A lower bound worked in full for the pentadienyl cation (C₅H₇⁺) with C1–H1 at 1.6 Å, (4e, 4o)

The model geometry is planar C2v, with these bond lengths in Å: C1–C2, C4–C5 1.36; C2–C3, C3–C4 1.40; C1–H1, C5–H7 1.08; C1–H2, C5–H6 1.08; C2–H3, C4–H5 1.08; C3–H4 1.09. Angles: C4–C3–C2 124°, C1–C2–C3 122°, H3–C2–C3 118°, H1–C1–C2 121°, H2–C1–C2 122°. Dihedrals: C4–C3–C2–C1 180°, H1–C1–C2–C3 180°. From there C1–H1 is set to 1.6 Å, the pieces moving rigidly. H is the Coulomb Hamiltonian of 4 electrons in the 4 natural orbitals of a ¹A′ CASSCF/6-31G solution, with 16 inner orbitals (15 a′, 1 a″) kept full.

Orbitals (Cs labels; main atomic weights):
1 (a′): σ(C1–H1); H1 1s 43%, C1 2p 43%
2 (a″): π(C1–C2, C2–C3); C2 2p 49%, C1 2p 37%
3 (a″): π*(C1–C2); C1 2p 63%, C2 2p 25%
4 (a′): σ*(C1–H1); H1 1s 56%, C1 2p 30%

With E_pq = Σ_σ a†_pσ a_qσ, and leaving out the constant energy of the nuclei and inner orbitals, H = Σ h_pq E_pq + ½ Σ (pq|rs)(E_pq E_rs − δ_qr E_ps). The integrals below, rounded to whole millihartrees (mEh), define this finite model, whose lower bounds say nothing about the continuum. Those not related to them by permutation symmetry are zero.
h₁₁ = −1810, h₂₂ = −1577, h₃₃ = −1439, h₄₄ = −1425, h₁₄ = −172, h₂₃ = 175
(11|11) = 546, (22|22) = 402, (33|33) = 451, (44|44) = 579, (11|22) = 299, (11|33) = 363, (11|44) = 545, (22|33) = 401, (22|44) = 299, (33|44) = 368
(12|12) = 10, (13|13) = 22, (14|14) = 172, (23|23) = 119, (24|24) = 9, (34|34) = 20
(11|14) = 15, (11|23) = −102, (12|13) = −14, (12|24) = 9, (12|34) = −13, (13|24) = −12, (13|34) = 20, (14|22) = 79, (14|23) = −45, (14|33) = 111, (14|44) = −2, (22|23) = −2, (23|33) = −67, (23|44) = −106, (24|34) = −13

Enclose its lowest singlet energy E by a trial state and a certificate short enough to check.

Energy bounds are rounded outwards (lower ones down, upper ones up), and floors on eigenvalues and the certificate's constant are rounded down. Gaps come from the printed energies.

The determinant Φ with occupations |2200⟩ has E₀ = 2h₁₁ + 2h₂₂ + (11|11) + (22|22) + 4(11|22) − 2(12|12) = −4650. These orthogonal functions have its spin:
E₄₁²Φ/2, with coupling to Φ (14|14) = 172, lies −2h₁₁ + 2h₄₄ − (11|11) + (44|44) − 4(11|22) + 4(22|44) + 2(12|12) − 2(24|24) = 805 above it
E₃₂²Φ/2, with coupling to Φ (23|23) = 119, lies −2h₂₂ + 2h₃₃ − (22|22) + (33|33) − 4(11|22) + 4(11|33) + 2(12|12) − 2(13|13) = 557 above it
E₃₁²E₄₂²Φ/4, with coupling to Φ 0
E₃₂E₄₁Φ, with squared norm 4 and coupling to Φ −2(13|24) + 4(14|23) = −156
On Φ and these, H − E₀ has the lower triangle [0; 172, 805; 119, 0, 557; 0, 119, 172, 1384; −156, −154, −154, −156, 3738]. The coefficients 1, −0.2, −0.2, 0.04, 0.03 give E ≤ −4650 − 67.0358/1.0852 ≤ −4711.77. Full CI, which is numerically exact, gives E ≤ −4714.308, so the correlation energy E₀ − E is 64.308 mEh.

On 4 electrons, H is a sum over pairs of K = (h + h′)/3 + v, where h and h′ act on the pair's two electrons and v is their repulsion. A singlet has on average 3 singlet and 3 triplet pairs. Each costs at least K's lowest eigenvalue for its spin (the D condition). The normalized pair 11 has 2×(−1810)/3 + 546 = −660.7, and 12 has (−1810 − 1577)/3 + 299 ± 10. Here are K's blocks, as rounded lower triangles, each with a floor on its eigenvalues that was proved by exact elimination.
Singlet 11, 14, 22, 23, 33, 44: [−660.7; −59.9, −361.3; 10.0, 12.7, −649.3; −19.8, −25.0, 79.7, −485.3; 22.0, 28.3, 119.0, −12.3, −508.3; 172.0, −83.9, 9.0, −18.4, 20.0, −371.0] ≥ −744.6
Singlet 12, 13, 24, 34: [−820.0; −57.7, −698.0; 30.7, −58.0, −692.7; −57.0, 73.7, −60.7, −566.7] ≥ −846.0
Triplet 12, 13, 24, 34: [−840.0; −29.7, −742.0; −12.7, 32.0, −710.7; 33.0, −33.7, −34.7, −606.7] ≥ −850.6
Triplet 14, 23: [−705.3; −1.0, −723.3] ≥ −723.4
So E ≥ −3×846.0 − 3×850.6 = −5089.8, a gap of 584% of the correlation energy.

Holes give the Q condition. The full shell has the Fock elements F₁₁ = −1810 + 546 + 2×299 − 10 + 2×363 − 22 + 2×545 − 172 = 946, F₂₂ = −1577 + 402 + 2×299 − 10 + 2×401 − 119 + 2×299 − 9 = 685, F₃₃ = −1439 + 451 + 2×363 − 22 + 2×401 − 119 + 2×368 − 20 = 1115, F₄₄ = −1425 + 579 + 2×545 − 172 + 2×299 − 9 + 2×368 − 20 = 1377, F₁₄ = 192 and F₂₃ = −283, and the energy tr(h + F) = −2128. Its 4 holes have −F for h and the same repulsion, and form 3 singlet and 3 triplet pairs.
Singlet 11, 14, 22, 23, 33, 44: [−84.7; −69.3, −57.3; 10.0, 12.7, −54.7; −19.8, −25.0, 130.6, −80.0; 22.0, 28.3, 119.0, 38.7, −292.3; 172.0, −93.3, 9.0, −18.4, 20.0, −339.0] ≥ −435.5
Singlet 12, 13, 24, 34: [−234.7; −21.7, −302.0; 24.0, −58.0, −379.3; −57.0, 67.0, −24.7, −442.7] ≥ −478.1
Triplet 12, 13, 24, 34: [−254.7; 6.3, −346.0; −6.0, 32.0, −397.3; 33.0, −27.0, 1.3, −482.7] ≥ −493.4
Triplet 14, 23: [−401.3; −1.0, −318.0] ≥ −401.4
So E ≥ −2128 − 3×478.1 − 3×493.4 = −5042.5, a gap of 510%.

Subtracting squares first does better. Let γ_pq = ⟨E_pq⟩ and Γ_pq,rs = Σ_στ ⟨a†_pσ a†_qτ a_sτ a_rσ⟩ = Γ_qp,sr = Γ_rs,pq in a real state, so that ⟨H⟩ = Σ h_pq γ_pq + ½ Σ (pr|qs) Γ_pq,rs. ‖B‖² is ⟨B†B⟩ summed over any spin components, P†_pq = a†_p↑a†_q↓ + a†_q↑a†_p↓ (one term if p = q), and σ_pq = a†_p σ a_q with Pauli's matrices.
s₁ = ‖P†₂₂ + 0.41P†₂₃ + 0.22P†₃₃‖² = 1.3846 − 1.1681γ₂₂ − 0.2165γ₃₃ − 1.0004γ₂₃ + 0.5Γ₂₂,₂₂ + 0.1681Γ₂₃,₂₃ + 0.1681Γ₂₃,₃₂ + 0.0242Γ₃₃,₃₃ + 0.82Γ₂₂,₂₃ + 0.22Γ₂₂,₃₃ + 0.1804Γ₂₃,₃₃
s₂ = ‖P†₁₁ − 0.37P†₁₄ + 0.18P†₄₄‖² = 1.3062 − 1.1369γ₁₁ − 0.1693γ₄₄ + 0.8732γ₁₄ + 0.5Γ₁₁,₁₁ + 0.1369Γ₁₄,₁₄ + 0.1369Γ₁₄,₄₁ + 0.0162Γ₄₄,₄₄ − 0.74Γ₁₁,₁₄ + 0.18Γ₁₁,₄₄ − 0.1332Γ₁₄,₄₄
s₃ = ‖E₁₄ + 0.22E₄₁ − 0.21E₂₃ − 0.15E₃₂‖² = 0.0484γ₁₁ + 0.0225γ₂₂ + 0.0441γ₃₃ + γ₄₄ + 1.0484Γ₁₄,₄₁ + 0.0666Γ₂₃,₃₂ + 0.44Γ₁₁,₄₄ − 0.3924Γ₁₂,₄₃ − 0.486Γ₁₃,₄₂ + 0.063Γ₂₂,₃₃
s₄ = ‖E₂₄ − 0.83E₁₃ + 0.49E₁₂ + 0.29E₂₁‖² = 0.0841γ₁₁ + 0.2401γ₂₂ + 0.6889γ₃₃ + γ₄₄ + 0.58γ₁₄ − 0.8134γ₂₃ + 0.3242Γ₁₂,₂₁ + 0.6889Γ₁₃,₃₁ + Γ₂₄,₄₂ + 0.2842Γ₁₁,₂₂ − 0.4814Γ₁₁,₂₃ + 0.58Γ₁₂,₂₄ − 0.8134Γ₁₂,₃₁ + 0.98Γ₁₄,₂₂ − 1.66Γ₁₄,₃₂
s₅ = ‖σ₁₄ − 0.71σ₂₃ − 0.24σ₄₁ + 0.22σ₃₂‖² = 0.1728γ₁₁ + 0.1452γ₂₂ + 1.5123γ₃₃ + 3γ₄₄ − 2.1152Γ₁₄,₁₄ − 1.0576Γ₁₄,₄₁ − 1.105Γ₂₃,₂₃ − 0.5525Γ₂₃,₃₂ + 1.44Γ₁₁,₄₄ − 1.5616Γ₁₂,₃₄ − 0.7808Γ₁₂,₄₃ + 3.0512Γ₁₃,₂₄ + 1.5256Γ₁₃,₄₂ + 0.9372Γ₂₂,₃₃
s₆ = ‖E₂₁ − 0.99E₃₄ − 0.43E₁₃‖² = γ₁₁ + 0.1849γ₃₃ + 0.9801γ₄₄ + Γ₁₂,₂₁ + 0.1849Γ₁₃,₃₁ + 0.9801Γ₃₄,₄₃ − 0.86Γ₁₁,₂₃ − 1.98Γ₁₃,₂₄ + 0.8514Γ₁₄,₃₃
s₇ = ‖E₂₄ + 0.94E₁₃ − 0.72E₁₂ + 0.47E₂₁‖² = 0.2209γ₁₁ + 0.5184γ₂₂ + 0.8836γ₃₃ + γ₄₄ + 0.94γ₁₄ − 1.3536γ₂₃ + 0.7393Γ₁₂,₂₁ + 0.8836Γ₁₃,₃₁ + Γ₂₄,₄₂ − 0.6768Γ₁₁,₂₂ + 0.8836Γ₁₁,₂₃ + 0.94Γ₁₂,₂₄ − 1.3536Γ₁₂,₃₁ − 1.44Γ₁₄,₂₂ + 1.88Γ₁₄,₃₂
s₈ = ‖P†₁₄ + 0.35P†₁₁ + 0.13P†₄₄‖² = 2.1394 − 1.1225γ₁₁ − 1.0169γ₄₄ − 0.96γ₁₄ + 0.06125Γ₁₁,₁₁ + Γ₁₄,₁₄ + Γ₁₄,₄₁ + 0.00845Γ₄₄,₄₄ + 0.7Γ₁₁,₁₄ + 0.0455Γ₁₁,₄₄ + 0.26Γ₁₄,₄₄

In ⟨H⟩ − 219.2s₁ − 141.5s₂ − 188s₃ − 20s₄ − 10s₅ − 19.4s₆ − 3s₇ − 18.8s₈, these coefficients change:
constant: −1.3846×219.2 − 1.3062×141.5 − 2.1394×18.8 ≥ −528.56
γ₁₁: −1810 + 1.1369×141.5 − 0.0484×188 − 0.0841×20 − 0.1728×10 − 19.4 − 0.2209×3 + 1.1225×18.8 ≈ −1660.6
γ₂₂: −1577 + 1.1681×219.2 − 0.0225×188 − 0.2401×20 − 0.1452×10 − 0.5184×3 ≈ −1332.99
γ₃₃: −1439 + 0.2165×219.2 − 0.0441×188 − 0.6889×20 − 1.5123×10 − 0.1849×19.4 − 0.8836×3 ≈ −1434.97
γ₄₄: −1425 + 0.1693×141.5 − 188 − 20 − 3×10 − 0.9801×19.4 − 3 + 1.0169×18.8 ≈ −1641.94
γ₁₄: −344 − 0.8732×141.5 − 0.58×20 − 0.94×3 + 0.96×18.8 ≈ −463.93
γ₂₃: 350 + 1.0004×219.2 + 0.8134×20 + 1.3536×3 ≈ 589.62
Γ₁₁,₁₁: 273 − 0.5×141.5 − 0.06125×18.8 ≈ 201.1
Γ₁₂,₂₁: 10 − 0.3242×20 − 19.4 − 0.7393×3 ≈ −18.1
Γ₁₃,₃₁: 22 − 0.6889×20 − 0.1849×19.4 − 0.8836×3 ≈ 1.98
Γ₁₄,₁₄: 545 − 0.1369×141.5 + 2.1152×10 − 18.8 ≈ 527.98
Γ₁₄,₄₁: 172 − 0.1369×141.5 − 1.0484×188 + 1.0576×10 − 18.8 ≈ −52.69
Γ₂₂,₂₂: 201 − 0.5×219.2 = 91.4
Γ₂₃,₂₃: 401 − 0.1681×219.2 + 1.105×10 ≈ 375.2
Γ₂₃,₃₂: 119 − 0.1681×219.2 − 0.0666×188 + 0.5525×10 ≈ 75.16
Γ₂₄,₄₂: 9 − 20 − 3 = −14
Γ₃₃,₃₃: 225.5 − 0.0242×219.2 ≈ 220.2
Γ₃₄,₄₃: 20 − 0.9801×19.4 ≈ 0.99
Γ₄₄,₄₄: 289.5 − 0.0162×141.5 − 0.00845×18.8 ≈ 287.05
Γ₁₁,₁₄: 30 + 0.74×141.5 − 0.7×18.8 = 121.55
Γ₁₁,₂₂: 10 − 0.2842×20 + 0.6768×3 ≈ 6.35
Γ₁₁,₂₃: −28 + 0.4814×20 + 0.86×19.4 − 0.8836×3 ≈ −4.34
Γ₁₁,₄₄: 172 − 0.18×141.5 − 0.44×188 − 1.44×10 − 0.0455×18.8 ≈ 48.55
Γ₁₂,₂₄: 18 − 0.58×20 − 0.94×3 = 3.58
Γ₁₂,₃₁: −28 + 0.8134×20 + 1.3536×3 ≈ −7.67
Γ₁₂,₃₄: −24 + 1.5616×10 ≈ −8.38
Γ₁₂,₄₃: −90 + 0.3924×188 + 0.7808×10 ≈ −8.42
Γ₁₃,₂₄: −26 − 3.0512×10 + 1.98×19.4 = −18.1
Γ₁₃,₄₂: −90 + 0.486×188 − 1.5256×10 ≈ −13.89
Γ₁₄,₂₂: 18 − 0.98×20 + 1.44×3 = 2.72
Γ₁₄,₃₂: −24 + 1.66×20 − 1.88×3 = 3.56
Γ₁₄,₃₃: 40 − 0.8514×19.4 ≈ 23.48
Γ₁₄,₄₄: −4 + 0.1332×141.5 − 0.26×18.8 ≈ 9.96
Γ₂₂,₂₃: −4 − 0.82×219.2 ≈ −183.74
Γ₂₂,₃₃: 119 − 0.22×219.2 − 0.063×188 − 0.9372×10 = 49.56
Γ₂₃,₃₃: −134 − 0.1804×219.2 ≈ −173.54
Sharing each, unrounded, among its equal moments gives new integrals, and a new K.
Singlet 11, 14, 22, 23, 33, 44: [−704.87; −23.40, −625.56; 6.35, 1.92, −705.86; −3.07, −11.22, 9.05, −472.30; 22.00, 16.60, 49.56, 16.26, −516.26; 48.55, −102.31, 9.00, −18.38, 20.00, −520.53] ≥ −718.27
Singlet 12, 13, 24, 34: [−716.96; −7.57, −666.87; 3.47, −15.99, −706.64; −8.40, 53.68, −20.73, −656.65] ≥ −718.28
Triplet 12, 13, 24, 34: [−680.76; 0.11, −670.84; 0.11, −2.11, −678.64; 0.02, −13.68, 5.27, −658.62] ≥ −680.79
Triplet 14, 23: [−520.17; −14.78, −622.61] ≥ −624.70
So E ≥ −528.56 − 3×718.28 − 3×680.79 = −4725.77, a gap of 18%, and with the short trial state −4725.77 ≤ E ≤ −4711.77.

What each square buys, with the weights optimized afresh each time:
square | E ≥ with those up to it | E ≥ with all but it
s₁ | −4882.6 | −4885.7
s₂ | −4827.4 | −4826.0
s₃ | −4753.7 | −4793.3
s₄ | −4740.3 | −4749.8
s₅ | −4736.4 | −4734.3
s₆ | −4735.0 | −4735.2
s₇ | −4729.9 | −4733.4
s₈ | −4725.0 | −4729.9

A semidefinite program over all squares of aa, a†a† and a†a (DQG) certifies −4717.17 (a gap of 4.5%, in 0.03 s). Adding T1 and T2′, the sums of two squares of cubic operators whose three-electron terms cancel, gives −4714.388 (a gap of 0.12%, in 0.06 s).